Band bottom of a body-centred tetragonal array of quantum dots with space group I4̄m2

A particle in the infinite continuum has H = −∇²/(4π²) + V. The cell is spanned by perpendicular vectors of lengths 1, 1 and 0.8, with the extra translation (1/2, 1/2, 1/2). With centres in fractional coordinates, V = −8 in balls of radius 0.12 centred at (0, 1/4, 0.1), (0, 3/4, 0.1), (1/4, 0, 0.9) and (1/4, 1/2, 0.4); and V = 0 elsewhere. Bound its least energy E₀.

Bounds are rounded outwards (lower ones down, upper ones up), and each term in a sum's upper bound is rounded up. Percentage widths come from the printed numbers.

The balls fill f = 8×(4π/3)×0.12³/0.8 ≈ 0.072382 of the cell. So ⟨V⟩ ≈ −0.5791, its variance is σ² ≈ 4.297, and −8 ≤ E₀ ≤ −0.57. Wave vectors are listed in the reciprocal basis, so exp(2πi G·r) is periodic for integers G = (h, j, l) with h + j + l even, and |G|² = h² + j² + 1.5625l². The ground state is periodic, and every wave but the constant has kinetic energy t = |G|² ≥ 2. Temple's bound fails, since 2 − 8 doesn't exceed ⟨V⟩. Capping all those t at 2 lowers H to 2 + V minus 2 times the projector on the constant. So E is a lower bound if 2 + V − E is positive, with harmonic mean at least 2. At E = −6.19 that mean is 1/(0.072382/0.19 + 0.927618/8.19) ≈ 2.023.

The Fourier coefficients are V(G) = V f F S, where F = 3(sin x − x cos x)/x³ at x = 2π|G| × radius, and S is the mean of exp(−2πi G·r) over the centres. Let w sum |V(G)|² over a set of equivalent G, so that by Parseval the w total σ². Among the first shells, it vanishes for (1, 1, 0), (2, 0, 0), (1, 1, 2) and (3, 1, 0). Off the constant, H ≥ t − 8, so by the Schur complement any E below −6 with Σ w/(t − 8 − E) ≤ ⟨V⟩ − E is a lower bound. Try E = −6.01, with F and w calculated from unrounded values:

G | count | t | x | F | S | w | w/(t − 1.99) ≤
(1, 0, 1) | 8 | 2.5625 | 1.21 | 0.862 | 0.405 − 0.294i | 0.4980 | 0.870
(0, 0, 2) | 2 | 6.25 | 1.88 | 0.687 | 0.309 | 0.0302 | 0.008
(2, 1, 1) | 16 | 6.5625 | 1.93 | 0.673 | −0.405 − 0.294i | 0.6081 | 0.133
(2, 2, 0) | 4 | 8 | 2.13 | 0.613 | −1 | 0.5043 | 0.084

The remaining 2.656, or 62% of σ², has t ≥ 10.25 and adds at most 0.322. The total, 1.417, is under ⟨V⟩ − E ≥ 5.430, so E₀ ≥ −6.01, which beats −6.19.

In real space, cut out a ball of radius 0.194 around each dot, with a free (Neumann) wall, which can only lower the energy. These don't overlap, and H ≥ 0 between them. At E = −2.74 the radial solution sin(qr)/r has q ≈ 14.41, no node, and u′/u ≈ −10.64 at r = 0.12. The outer solution, with decay rate 10.40 and no slope at the wall, has the lower value −10.65 there. Joined, they make a positive u with Hu ≥ Eu, so E₀ ≥ −2.74, which is better than −6.01.

Now keep all waves below t = Λ, and write [g] for a function's matrix in them. Schur's bound subtracts ([V²] − [V]²)/(Λ − 8 − E) from [V]. Capping the kinetic energy at Λ replaces [V] by [1/(Λ + V − E)]⁻¹ − Λ + E, since a positive g is at least [1/g]⁻¹. Either way, E is a lower bound if t plus that matrix has no eigenvalue below E.

waves | Λ | Ritz (upper) | Schur | capped | width/(⟨V⟩ − E₀) | time
1 | 2 | −0.57 | −6.71 | −6.19 | 498% | 3 ms
17 | 6.25 | −0.78 | −4.25 | −3.37 | 230% | 4 ms
47 | 10 | −1.11 | −3.15 | −2.37 | 112% | 9 ms
167 | 22.25 | −1.62 | −1.95 | −1.87 | 22% | 83 ms
369 | 38.6 | −1.696 | −1.790 | −1.781 | 7.5% | 0.5 s
995 | 72 | −1.707 | −1.745 | −1.742 | 3.1% | 9.9 s

So −1.742 ≤ E₀ ≤ −1.707. The table's percentages take ⟨V⟩ − E₀ as 1.1279. From 167 waves on, the width falls about as Λ^−1.7. The Ritz state has kinetic energy 1.8, and 44% of its weight in the balls, which fill 7.2%.

Second-order perturbation theory has Σw/t ≈ 0.194 + 0.005 + 0.093 + 0.063, plus at most 0.260. Its energy, in [−1.20, −0.93], is provably too high.

At other strengths:

V scaled by | ⟨V⟩ | capped, one wave | E₀ from 369 waves
−1 | 0.58 | 0.11 | [0.300, 0.312]
0.25 | −0.14 | −0.54 | [−0.185, −0.181]
1 | −0.58 | −6.19 | [−1.781, −1.696]
4 | −2.32 | −30.16 | [−21.52, −20.56]